Order of two Bloch levels at k = (1/2, 0, 1/2) in a body-centred tetragonal lattice with space group I4/mmm

A particle in the infinite continuum has H = −∇² + V, with

V = 0.5 C₁ + 0.6 C₂
C₁ = cos 2x + cos 2y
C₂ = cos 2x cos y cos z + cos x cos 2y cos z

The coordinates are the phases bᵢ·r of the conventional cell's reciprocal basis, so ∇² = ∂x² + ∂y² + 1.5∂z², with energies in units of ħ²b₁²/2m. Reciprocal vectors G = (h, j, l) have integer entries with h + j + l even, and |G|² = h² + j² + 1.5l².

At Bloch vector k = (1/2, 0, 1/2), sector A is even under (x, y, z) → (x, −y, z), and odd under (−x, −y, −z). Sector B is even under (−x, −y, −z) and (x, −y, z). Bound their lowest levels, E_A and E_B, and Δ = E_B − E_A.

Bounds are rounded outwards (lower ones down, upper ones up). Percentages, and bounds on Δ for this V, come from the printed numbers.

Term by term V ≥ −(0.5×2 + 0.6×2) = −2.2, and subdividing the cell proves V ≥ v = −1.15.

Sector A has symmetrized waves of kinetic energy 0.625, 1.625, 2.625, …, of which 18 are needed.

function | kinetic energy t | mean square
f₁ = sin(x/2 + z/2) | 0.625 | 1/2
f₂ = sin(x/2 − z/2) cos y | 1.625 | 1/4
f₃ = sin(3x/2 − z/2) | 2.625 | 1/2
f₄ = sin(3x/2 + z/2) cos y | 3.625 | 1/4
f₅ = sin(x/2 + z/2) cos 2y | 4.625 | 1/4
f₆ = sin(x/2 + 3z/2) cos y | 4.625 | 1/4
f₇ = sin(5x/2 + z/2) | 6.625 | 1/2
f₈ = sin(3x/2 − z/2) cos 2y | 6.625 | 1/4
f₉ = sin(3x/2 − 3z/2) cos y | 6.625 | 1/4
f₁₀ = sin(5x/2 − z/2) cos y | 7.625 | 1/4
f₁₁ = sin(x/2 − 3z/2) cos 2y | 7.625 | 1/4
f₁₂ = sin(3x/2 + 3z/2) cos 2y | 9.625 | 1/4
f₁₃ = sin(5x/2 + z/2) cos 2y | 10.625 | 1/4
f₁₄ = sin(5x/2 + 3z/2) cos y | 10.625 | 1/4
f₁₅ = sin(7x/2 − z/2) | 12.625 | 1/2
f₁₆ = sin(7x/2 + z/2) cos y | 13.625 | 1/4
f₁₇ = sin(5x/2 − 3z/2) cos 2y | 13.625 | 1/4
f₁₈ = sin(7x/2 − 3z/2) cos y | 16.625 | 1/4

C₁f₁ = −(1/2) f₃ + f₅ + (1/2) f₇
C₂f₁ = −(1/4) f₄ − (1/4) f₅ + (1/4) f₈ − (1/4) f₉ + (1/4) f₁₀ − (1/4) f₁₁ + (1/4) f₁₂ + (1/4) f₁₄
Vf₁ = −0.25 f₃ − 0.15 f₄ + 0.35 f₅ + 0.25 f₇ + 0.15 f₈ − 0.15 f₉ + 0.15 f₁₀ − 0.15 f₁₁ + 0.15 f₁₂ + 0.15 f₁₄
C₁f₃ = −(1/2) f₁ + f₈ + (1/2) f₁₅
C₂f₃ = −(1/4) f₂ + (1/4) f₅ − (1/4) f₆ + (1/4) f₁₁ + (1/4) f₁₃ + (1/4) f₁₆ + (1/4) f₁₇ + (1/4) f₁₈
Vf₃ = −0.25 f₁ − 0.15 f₂ + 0.15 f₅ − 0.15 f₆ + 0.5 f₈ + 0.15 f₁₁ + 0.15 f₁₃ + 0.25 f₁₅ + 0.15 f₁₆ + 0.15 f₁₇ + 0.15 f₁₈

So f₁ has energy θ = 0.625, and squared couplings (after normalization) w₃ = 0.25² = 0.0625, w₄ = 0.15²/2 = 0.01125, w₅ = 0.35²/2 = 0.06125, w₇ = 0.25² = 0.0625, w₈ = 0.15²/2 = 0.01125, w₉ = 0.15²/2 = 0.01125, w₁₀ = 0.15²/2 = 0.01125, w₁₁ = 0.15²/2 = 0.01125, w₁₂ = 0.15²/2 = 0.01125 and w₁₄ = 0.15²/2 = 0.01125. Orthogonal to f₁ and f₃, H ≥ t + v ≥ 1.625 − 1.15 = 0.475. So E = 0.467 is a lower bound if the Schur complement of H − E on f₁ and f₃ is nonnegative. Each other function lowers that by at most the product of its couplings over t + v − E, which leaves 1/2 × [[a, b], [b, c]], with
a = 0.158 − 0.01125/2.008 − 0.06125/3.008 − 0.085/5.008 − 0.0225/6.008 − 0.01125/8.008 − 0.01125/9.008 ≥ 0.1086
c = 2.158 − 0.01125/0.008 − 0.0225/3.008 − 0.125/5.008 − 0.01125/6.008 − 0.01125/9.008 − 0.0625/11.008 − 0.0225/12.008 − 0.01125/15.008 ≥ 0.7078
|b| = |−0.25 − 0.02625/3.008 − 0.0375/5.008 + 0.01125/6.008| ≤ 0.2644
As a > 0 and ac ≥ b², E_A ≥ 0.467. From above, f₁ + u f₃ has energy (0.625 − 0.5 u + 2.625 u²)/(1 + u²), and u = 0.12 gives E_A ≤ 0.595.

Sector B starts at t = 0.625, 1.625, 2.625, …, of which 22 are needed.

function | t | mean square
g₁ = cos(x/2 + z/2) | 0.625 | 1/2
g₂ = cos(3x/2 − z/2) | 2.625 | 1/2
g₃ = cos(3x/2 + z/2) cos y | 3.625 | 1/4
g₄ = cos(x/2 − 3z/2) | 3.625 | 1/2
g₅ = cos(x/2 + z/2) cos 2y | 4.625 | 1/4
g₆ = cos(3x/2 + 3z/2) | 5.625 | 1/2
g₇ = cos(5x/2 + z/2) | 6.625 | 1/2
g₈ = cos(3x/2 − z/2) cos 2y | 6.625 | 1/4
g₉ = cos(3x/2 − 3z/2) cos y | 6.625 | 1/4
g₁₀ = cos(5x/2 − z/2) cos y | 7.625 | 1/4
g₁₁ = cos(x/2 − 3z/2) cos 2y | 7.625 | 1/4
g₁₂ = cos(3x/2 + 3z/2) cos 2y | 9.625 | 1/4
g₁₃ = cos(5x/2 + z/2) cos 2y | 10.625 | 1/4
g₁₄ = cos(5x/2 + 3z/2) cos y | 10.625 | 1/4
g₁₅ = cos(3x/2 + z/2) cos 3y | 11.625 | 1/4
g₁₆ = cos(3x/2 − 3z/2) cos 3y | 14.625 | 1/4
g₁₇ = cos(5x/2 − z/2) cos 3y | 15.625 | 1/4
g₁₈ = cos(x/2 + z/2) cos 4y | 16.625 | 1/4
g₁₉ = cos(5x/2 + 3z/2) cos 3y | 18.625 | 1/4
g₂₀ = cos(3x/2 − z/2) cos 4y | 18.625 | 1/4
g₂₁ = cos(x/2 − 3z/2) cos 4y | 19.625 | 1/4
g₂₂ = cos(3x/2 + 3z/2) cos 4y | 21.625 | 1/4

C₁g₁ = (1/2) g₂ + g₅ + (1/2) g₇
C₂g₁ = (1/4) g₃ + (1/4) g₅ + (1/4) g₈ + (1/4) g₉ + (1/4) g₁₀ + (1/4) g₁₁ + (1/4) g₁₂ + (1/4) g₁₄
Vg₁ = 0.25 g₂ + 0.15 g₃ + 0.65 g₅ + 0.25 g₇ + 0.15 g₈ + 0.15 g₉ + 0.15 g₁₀ + 0.15 g₁₁ + 0.15 g₁₂ + 0.15 g₁₄
C₁g₅ = (1/2) g₁ + (1/2) g₈ + (1/2) g₁₃ + (1/2) g₁₈
C₂g₅ = (1/8) g₁ + (1/8) g₂ + (1/8) g₃ + (1/8) g₄ + (1/8) g₆ + (1/8) g₉ + (1/8) g₁₀ + (1/8) g₁₄ + (1/8) g₁₅ + (1/8) g₁₆ + (1/8) g₁₇ + (1/8) g₁₈ + (1/8) g₁₉ + (1/8) g₂₀ + (1/8) g₂₁ + (1/8) g₂₂
Vg₅ = 0.325 g₁ + 0.075 g₂ + 0.075 g₃ + 0.075 g₄ + 0.075 g₆ + 0.25 g₈ + 0.075 g₉ + 0.075 g₁₀ + 0.25 g₁₃ + 0.075 g₁₄ + 0.075 g₁₅ + 0.075 g₁₆ + 0.075 g₁₇ + 0.325 g₁₈ + 0.075 g₁₉ + 0.075 g₂₀ + 0.075 g₂₁ + 0.075 g₂₂

Here θ = 0.625, and w₂ = 0.25² = 0.0625, w₃ = 0.15²/2 = 0.01125, w₅ = 0.65²/2 = 0.21125, w₇ = 0.25² = 0.0625, w₈ = 0.15²/2 = 0.01125, w₉ = 0.15²/2 = 0.01125, w₁₀ = 0.15²/2 = 0.01125, w₁₁ = 0.15²/2 = 0.01125, w₁₂ = 0.15²/2 = 0.01125 and w₁₄ = 0.15²/2 = 0.01125. Keeping g₁ and g₅, with E = 0.474 below 1.625 − 1.15:
a = 0.151 − 0.0625/1.001 − 0.01125/2.001 − 0.085/5.001 − 0.0225/6.001 − 0.01125/8.001 − 0.01125/9.001 ≥ 0.0595
c = 2.0755 − 0.005625/1.001 − 0.0084375/2.001 − 0.005625/4.001 − 0.0340625/5.001 − 0.0028125/6.001 − 0.0340625/9.001 − 0.0028125/10.001 − 0.0028125/13.001 − 0.0028125/14.001 − 0.0528125/15.001 − 0.005625/17.001 − 0.0028125/18.001 − 0.0028125/20.001 ≥ 2.0483
|b| = |0.325 − 0.01875/1.001 − 0.005625/2.001 − 0.024375/5.001 − 0.005625/6.001 − 0.005625/9.001| ≤ 0.2971
As a > 0 and ac ≥ b², E_B ≥ 0.474. From above, g₁ + u g₅ has energy (0.625 + 0.65 u + 2.3125 u²)/(1 + 0.5 u²), and u = −0.16 gives E_B ≤ 0.573.

So far −0.121 ≤ Δ ≤ 0.106, which leaves the order open. Now let P project on a sector's n functions of least kinetic energy, listed above or not. Ritz's upper bound ignores the rest. Schur's lower bound keeps the couplings to them, but lowers V to −1.15 among them. Aronszajn's lowers W = V + 1.15 ≥ 0 to WP(PWP)⁻¹PW, and also bounds the second level, which Temple's inequality needs.

sector | n | Ritz (upper) | Schur | Aronszajn | Temple | (upper − best lower)/splitting | time
A | 1 | 0.63 | 0.47 | 0.47 | no bound | 584% | 5 ms
A | 3 | 0.595 | 0.539 | 0.542 | 0.400 | 193% | 5 ms
A | 7 | 0.575 | 0.547 | 0.549 | 0.451 | 95% | 6 ms
A | 17 | 0.5544 | 0.5528 | 0.5528 | 0.5424 | 5.8% | 7 ms
A | 41 | 0.553087 | 0.553063 | 0.553063 | 0.552694 | 0.088% | 11 ms
A | 92 | 0.55306495 | 0.55306490 | 0.55306490 | 0.55306378 | 0.00018% | 28 ms
B | 1 | 0.63 | 0.46 | 0.47 | no bound | 584% | 4 ms
B | 3 | 0.595 | 0.499 | 0.507 | 0.314 | 321% | 5 ms
B | 7 | 0.543 | 0.521 | 0.522 | 0.453 | 77% | 6 ms
B | 17 | 0.5272 | 0.5254 | 0.5254 | 0.5146 | 6.6% | 7 ms
B | 41 | 0.525686 | 0.525654 | 0.525654 | 0.525230 | 0.12% | 12 ms
B | 92 | 0.52565649 | 0.52565640 | 0.52565640 | 0.52565438 | 0.00033% | 38 ms

Hence −0.02740855 ≤ Δ ≤ −0.02740841, and B is lower. Among all the levels at this k (uncertified), E_A is band 2 and E_B is band 1.

First-order perturbation theory gives Δ = 0, missing the splitting. Second order gives 0.625 − 0.0625/2 − 0.01125/3 − 0.06125/4 − 0.085/6 − 0.0225/7 − 0.01125/9 − 0.01125/10 ≈ 0.55493 for A, which is provably too high, by about 6.8% of |Δ|. For B it gives 0.625 − 0.0625/2 − 0.01125/3 − 0.21125/4 − 0.085/6 − 0.0225/7 − 0.01125/9 − 0.01125/10 ≈ 0.51743, which is provably too low, by about 30% of |Δ|.

With λV in place of V, the two unrounded second-order sums predict Δ ≈ −0.0375 λ².

λ | predicted | certified Δ
−1 | −0.0375 | [−0.0496, −0.0495]
0.25 | −0.00234 | [−0.00219, −0.00218]
0.5 | −0.00938 | [−0.00809, −0.00808]
1 | −0.0375 | [−0.0275, −0.0274]
2 | −0.150 | [−0.0750, −0.0749]
4 | −0.600 | [−0.130, −0.129]